Limits on short-range order in an alloy on the bcc lattice

The infinite bcc lattice consists of the integer points (x, y, z) with all three coordinates even or all odd, with metric R² = x² + y² + z². A fraction θ of the sites hold solute atoms (n = 1), and the rest host atoms (n = 0). Each symmetry class of pairs has a mean P = ⟨nᵢnⱼ⟩ and a Warren–Cowley parameter α = (P − θ²)/(θ − θ²).

class | R² | example | pairs per site
1 | 3 | (0,0,0) to (1,1,1) | 4
2 | 4 | (0,0,0) to (2,0,0) | 3
3 | 8 | (0,0,0) to (2,2,0) | 6
5 | 12 | (0,0,0) to (2,2,2) | 4

Bound α₅ from both sides, over all arrangements with (θ, α₁, α₂, α₃) = (1/3, 0, −0.15, 0.75), (1/4, 0.2, −0.1, 0.4), (1/5, 0.35, 0.35, 0) or (1/4, 0.75, 0.6, 0.7).

An inequality that holds in every state of a small cluster can be averaged over all the cluster's symmetry images. That makes it a linear constraint on the moments (θ, P₁, P₂, P₃, P₅) in any configuration, periodic or not. Below, a, b, c, … are the values on a cluster's sites, in order, and brackets give the classes of their pairs. Coexisting domains of periodic structures attain any weighted mean of their moments.

For (1/3, 0, −0.15, 0.75), P = (1 + 2α)/9.
Trivially P₁ ≥ 0, so α₁ ≥ −1/2. Let I be the pure host, with moments (0, 0, 0, 0, 0). Let II be solute atoms only at (0,0,0), (2,0,0), (0,2,0), with periods (2,2,2), (2,−2,2), (−2,2,2) (8-site cell, space group Im-3m), with moments (3/8, 0, 1/4, 1/4, 3/8). The mixture (1/9) I + (8/9) II attains it.
On the pair a (0,0,0), b (1,1,1) [in class 1], L₁ = ⟨a(1−b)⟩ = θ − P₁ ≥ 0.
P₁ = θ − L₁ ≤ 1/3, so α₁ ≤ 1. Let III be the pure solute, with moments (1, 1, 1, 1, 1). The mixture (2/3) I + (1/3) III attains it.

Now fix α₁ = 0, so that P₁ = 1/9.
Trivially P₂ ≥ 0, so α₂ ≥ −1/2. Let IV be solute atoms only at (0,0,0), (3,1,1), (1,3,1), (2,2,2), (1,1,3), (3,3,3), with periods (4,0,0), (0,4,0), (0,0,4) (16-site cell, space group Pn-3m), with moments (3/8, 1/8, 0, 1/4, 1/8). The mixture (1/9) I + (8/9) IV attains it.
On (0,0,0), (2,0,0) [in class 2], L₂ = ⟨b(1−a)⟩ = θ − P₂ ≥ 0.
P₂ = θ − L₂ ≤ 1/3, so α₂ ≤ 1. Let V be solute atoms only where x ≡ 0 mod 2 (2-site cell, B2 order), with moments (1/2, 0, 1/2, 1/2, 1/2). The mixture (4/9) I + (4/9) V + (1/9) III attains it.

Now fix α₂ = −0.15, so that P₁ = 1/9 and P₂ = 7/90.
On the regular tetrahedron a (0,0,0), b (2,2,0), c (2,0,2), d (0,2,2) [all pairs in class 3], the integer N = a+b+c+d has ⟨N⟩ = 4θ and ⟨N²⟩ = 4θ + 12P₃, so (N−1)(N−2) ≥ 0 gives L₃ = 1 − 4θ + 6P₃ ≥ 0.
P₃ = (4θ + L₃ − 1)/6 ≥ 1/18, so α₃ ≥ −1/4. Let VI be solute atoms only at (0,0,0), with periods (1,1,1), (−1,3,−1), (−1,−1,3) (4-site cell, space group R-3m), with moments (1/4, 1/16, 0, 0, 1/4). Let VII be solute atoms only at (0,0,0), (1,3,1), with periods (2,0,0), (0,4,0), (0,0,4) (8-site cell, space group Cmcm), with moments (1/4, 1/16, 1/12, 0, 0). Let VIII be solute atoms only where 2x + z ≡ 0, 1 mod 5 (5-site cell, space group C2/m), with moments (2/5, 1/10, 1/5, 1/10, 1/10). Let IX be solute atoms only where x − z ≡ 0 mod 4 (2-site cell, space group Cmmm), with moments (1/2, 1/4, 1/6, 1/6, 1/2). The mixture (74/135) VI + (2/45) VII + (5/27) VIII + (2/9) IX attains it.
On (0,0,0), (2,2,0) [in class 3], L₄ = ⟨b(1−a)⟩ = θ − P₃ ≥ 0.
P₃ = θ − L₄ ≤ 1/3, so α₃ ≤ 1. Let X be solute atoms only where x + y + z ≡ 0 mod 4 (4-site cell, D0₃ order), with moments (1/4, 0, 0, 1/4, 0). Let XI be solute atoms only where x + y + z ≡ 0, 1 mod 4 (4-site cell, B32 order), with moments (1/2, 1/4, 0, 1/2, 0). The mixture (4/15) I + (2/15) X + (7/45) V + (4/9) XI attains it.

Now fix α₃ = 0.75, so that P₁ = 1/9, P₂ = 7/90 and P₃ = 5/18.
On (0,0,0), (2,2,0), (0,0,2) [ac in class 2; ab in 3; bc in 5], (b+c−a)(b+c−a−1) ≥ 0 gives L₅ = θ − P₂ − P₃ + P₅ ≥ 0.
P₅ = P₂ + P₃ + L₅ − θ ≥ 1/45, so α₅ ≥ −2/5. Let XII be solute atoms only where z ≡ 0, 1 mod 4 (4-site cell, B11 order), with moments (1/2, 1/4, 1/3, 1/6, 0). The mixture (4/45) I + (8/15) X + (17/90) XI + (1/6) XII + (1/45) III attains it.
On the sites of L₅, (a−b+c)(a−b+c−1) ≥ 0 gives L₆ = θ + P₂ − P₃ − P₅ ≥ 0.
P₅ = θ + P₂ − P₃ − L₆ ≤ 2/15, so α₅ ≤ 1/10. The mixture (11/180) I + (29/45) X + (7/90) XI + (1/6) IX + (1/20) III attains it. These bounds on α₅ span 33% of a lone pair's range, −1/2 to 1.

For (1/4, 0.2, −0.1, 0.4), P = (1 + 3α)/16, so P₁ = 1/10, P₂ = 7/160 and P₃ = 11/80.
Trivially P₅ ≥ 0, so α₅ ≥ −1/3. Let XIII be solute atoms only where 2x + z ≡ 0 mod 5 (5-site cell, space group I4/m), with moments (1/5, 0, 1/15, 0, 0). Let XIV be solute atoms only where 2x + 2y + z ≡ 0, 3 mod 8 (8-site cell, space group Imma), with moments (1/4, 1/16, 0, 1/12, 0). Let XV be solute atoms only where 5x − z ≡ 0, 2, 6, 20 mod 24 (12-site cell, space group Ibam), with moments (1/3, 1/6, 1/6, 1/18, 0). The mixture (337/1280) I + (39/256) XIII + (5/32) XIV + (129/640) XV + (29/128) XI attains it.
P₅ = θ + P₂ − P₃ − L₆ ≤ 5/32, so α₅ ≤ 1/2. The mixture (3/8) I + (3/20) X + (1/10) VI + (9/80) XI + (21/80) IX attains it. These bounds on α₅ span 63% of a lone pair's range, −1/3 to 1.

For (1/5, 0.35, 0.35, 0), P = (1 + 4α)/25, so P₁ = 12/125, P₂ = 12/125 and P₃ = 1/25.
Trivially P₅ ≥ 0, so α₅ ≥ −1/4. Let XVI be solute atoms only at (1,1,−1), (0,0,0), (0,0,2), (1,1,3), (3,1,3), (0,0,6), with periods (0,2,0), (4,0,0), (1,1,7) (14-site cell, space group C2/m), with moments (3/7, 1/7, 11/42, 5/42, 0). The mixture (151/375) I + (2/75) XIII + (67/125) XV + (7/375) XVI + (2/125) XI attains it.
On a (0,0,0), b (2,0,0), c (0,2,0), d (2,2,0), e (0,0,2), f (2,0,2), g (0,2,2) [ab, ac, ae, bd, bf, cd, cg, ef, eg in 2; ad, af, ag, bc, be, ce, df, dg, fg in 3; bg, cf, de in 5], N = a−b−c+d−e+f+g has ⟨N⟩ = θ and ⟨N²⟩ = 7θ − 18P₂ + 18P₃ − 6P₅, so N(N−1) ≥ 0 gives L₇ = θ − 3P₂ + 3P₃ − P₅ ≥ 0.
P₅ = θ − 3P₂ + 3P₃ − L₇ ≤ 4/125, so α₅ ≤ −1/20. The mixture (53/125) I + (8/75) VI + (48/125) XV + (2/25) XII + (2/375) III attains it. These bounds on α₅ span 16% of a lone pair's range, −1/4 to 1. They rule out α₅ = 0.

For (1/4, 0.75, 0.6, 0.7), P = (1 + 3α)/16, so P₁ = 13/64, P₂ = 7/40 and P₃ = 31/160.
On (0,0,0), (1,1,1), (2,2,2) [ab, bc in 1; ac in 5], (a−b+c)(a−b+c−1) ≥ 0 gives L₈ = θ − 2P₁ + P₅ ≥ 0.
P₅ = 2P₁ + L₈ − θ ≥ 5/32, so α₅ ≥ 1/2. Let XVII be solute atoms only where x − z ≡ 0, 2 mod 8 (4-site cell, space group Cmme), with moments (1/2, 3/8, 1/3, 1/4, 1/4). The mixture (3/5) I + (3/40) XI + (9/40) XVII + (1/10) III attains it.
On a (1,1,−1), b (0,0,0), c (2,0,0), d (0,2,0), e (2,2,0), f (1,−1,1), g (−1,1,1), k (1,1,1), l (3,1,1), m (1,3,1), o (0,0,2), p (2,0,2), r (0,2,2), s (2,2,2), t (1,1,3), add these lines, whose means follow the arrows:
  14k + 3(b + c + d + e + o + p + r + s) + a + f + g + l + m + t → 44θ
  −3(ab + ac + ad + ae + bf + bg + cf + cl + dg + dm + el + em + fo + fp + go + gr + lp + ls + mr + ms + ot + pt + rt + st) − 8(bk + ck + dk + ek + ko + kp + kr + ks) → −136P₁
  6(ak + fk + gk + kl + km + kt) + 3(bc + bd + bo + ce + cp + de + dr + es + op + or + ps + rs) → 72P₂
  af + ag + al + am + be + bp + br + cd + co + cs + do + ds + ep + er + fg + fl + ft + gm + gt + lm + lt + mt + os + pr → 24P₃
  −(bs + cr + dp + eo) → −4P₅
Over 2¹⁵ states the least sum is 0, so L₉ = 11θ − 34P₁ + 18P₂ + 6P₃ − P₅ ≥ 0.
P₅ = 11θ − 34P₁ + 18P₂ + 6P₃ − L₉ ≤ 5/32, so α₅ ≤ 1/2. The mixture (3/5) I + (3/40) XI + (9/40) XVII + (1/10) III attains it. That forces α₅ = 1/2.

The searches whose results were kept took 0.7 s, with candidate clusters and inequalities already listed.